Ten impenetrable particles of unequal masses

Point particles of masses 1, 1, 6, 6, 2, 2, 6, 1, 2 and 1 keep that order in a hard box of length 1. H = −Σ(1/mᵢ)∂ᵢ², and ψ vanishes at every contact, so this is a billiard in a 10-simplex. Bound its ground energy E, in units of π².

Bounds are rounded outwards (lower ones down, upper ones up). Percentages come from the printed bounds.

Equal masses m are free fermions with E = 385/m, and adding mass lowers E, so 385/6 ≤ E ≤ 385.

Let s₀, …, s₁₀ be the gaps. Their product φ is positive, and its local energy Hφ/φ, whose minimum is a lower bound (Barta), is 2/(s₀s₁) + 2/(s₁s₂) + 1/(3s₂s₃) + 1/(3s₃s₄) + 1/(s₄s₅) + 1/(s₅s₆) + 1/(3s₆s₇) + 2/(s₇s₈) + 1/(s₈s₉) + 2/(s₉s₁₀). Apply AM–GM with the weights (7, 6, 3, 3, 5, 5, 2, 7, 3, 8)/49. The resulting monomial is least at s = (7, 13, 9, 6, 8, 10, 7, 9, 10, 11, 8)/98, so π²E ≥ 8×49³/(6¹⁵·7²⁸·8²⁴·9¹⁸·10³⁰·11¹¹·12²·13¹³·18⁶)^(1/49), or E ≥ 133.6.

Dropping the kinetic energy of every (k + 1)-th particle turns it into a wall that may stand anywhere. A block between walls costs e/length², and by Hölder the blocks together cost at least (Σ∛e)³. Unequal blocks are triangles and tetrahedra, certified by finite elements. Their e and all cube roots are rounded down.

k | frozen particles | blocks' masses and e | cost
1 | 1, 3, 5, 7, 9 | (1) 1; (6) 1/6; (2) 1/2; (1) 1; (1) 1 | (1 + 0.550 + 0.793 + 1 + 1)³ ≥ 81.91
1 | 2, 4, 6, 8, 10 | (1) 1; (6) 1/6; (2) 1/2; (6) 1/6; (2) 1/2 | (1 + 0.550 + 0.793 + 0.550 + 0.793)³ ≥ 50.08
2 | 1, 4, 7, 10 | (1, 6) 2.475; (2, 2) 5/2; (1, 2) 3.643 | (1.352 + 1.357 + 1.538)³ ≥ 76.60
2 | 2, 5, 8 | (1) 1; (6, 6) 5/6; (2, 6) 1.555; (2, 1) 3.643 | (1 + 0.941 + 1.158 + 1.538)³ ≥ 99.70
2 | 3, 6, 9 | (1, 1) 5; (6, 2) 1.555; (6, 1) 2.475; (1) 1 | (1.709 + 1.158 + 1.352 + 1)³ ≥ 142.1
3 | 1, 5, 9 | (1, 6, 6) 5.220; (2, 6, 1) 7.398; (1) 1 | (1.734 + 1.948 + 1)³ ≥ 102.6
3 | 2, 6, 10 | (1) 1; (6, 6, 2) 3.665; (6, 1, 2) 6.729 | (1 + 1.541 + 1.887)³ ≥ 86.82
3 | 3, 7 | (1, 1) 5; (6, 2, 2) 5.063; (1, 2, 1) 11.72 | (1.709 + 1.717 + 2.271)³ ≥ 184.9
3 | 4, 8 | (1, 1, 6) 8.718; (2, 2, 6) 5.063; (2, 1) 3.643 | (2.058 + 1.717 + 1.538)³ ≥ 149.9

Each particle moves in k of its k + 1 rows, so E ≥ 81.91 + 50.08 ≥ 131.9, E ≥ (76.60 + 99.70 + 142.1)/2 ≥ 159.2 and E ≥ (102.6 + 86.82 + 184.9 + 149.9)/3 ≥ 174.7. From above, try Πsᵃ, with a power a for each gap.

gap | adjacent Σ1/m | a | Σ(1/m)/(2a − 1) | mean s
s₀ | 1 | 3/2 | 1/2 | 4/43.5 = 0.092
s₁ | 1 + 1 = 2 | 7/4 | 4/5 | 4.5/43.5 = 0.103
s₂ | 1 + 1/6 = 7/6 | 3/2 | 7/12 | 4/43.5 = 0.092
s₃ | 1/6 + 1/6 = 1/3 | 1 | 1/3 | 3/43.5 = 0.069
s₄ | 1/6 + 1/2 = 2/3 | 5/4 | 4/9 | 3.5/43.5 = 0.080
s₅ | 1/2 + 1/2 = 1 | 3/2 | 1/2 | 4/43.5 = 0.092
s₆ | 1/2 + 1/6 = 2/3 | 5/4 | 4/9 | 3.5/43.5 = 0.080
s₇ | 1/6 + 1 = 7/6 | 3/2 | 7/12 | 4/43.5 = 0.092
s₈ | 1 + 1/2 = 3/2 | 7/4 | 3/5 | 4.5/43.5 = 0.103
s₉ | 1/2 + 1 = 3/2 | 7/4 | 3/5 | 4.5/43.5 = 0.103
s₁₀ | 1 | 3/2 | 1/2 | 4/43.5 = 0.092

With Σ(2a + 1) = 43.5 and the fourth column's sum, Dirichlet's integral gives π²E ≤ 42.5×41.5×(53/9)/4. A polynomial factor improves on it:

degree | terms | E ≤ | excess over 184.9 | time
0 | 1 | 263.1 | 42% | 9 ms
1 | 11 | 261.4 | 41% | 10 ms
2 | 66 | 239.4 | 29% | 20 ms
3 | 286 | 234.2 | 27% | 0.2 s

So 184.9 ≤ E ≤ 234.2, where the lower bound is the cost of freezing particles 3 and 7, since each row is a bound by itself. The last trial state has the mean gaps (0.091, 0.113, 0.095, 0.064, 0.078, 0.090, 0.079, 0.094, 0.104, 0.103, 0.089).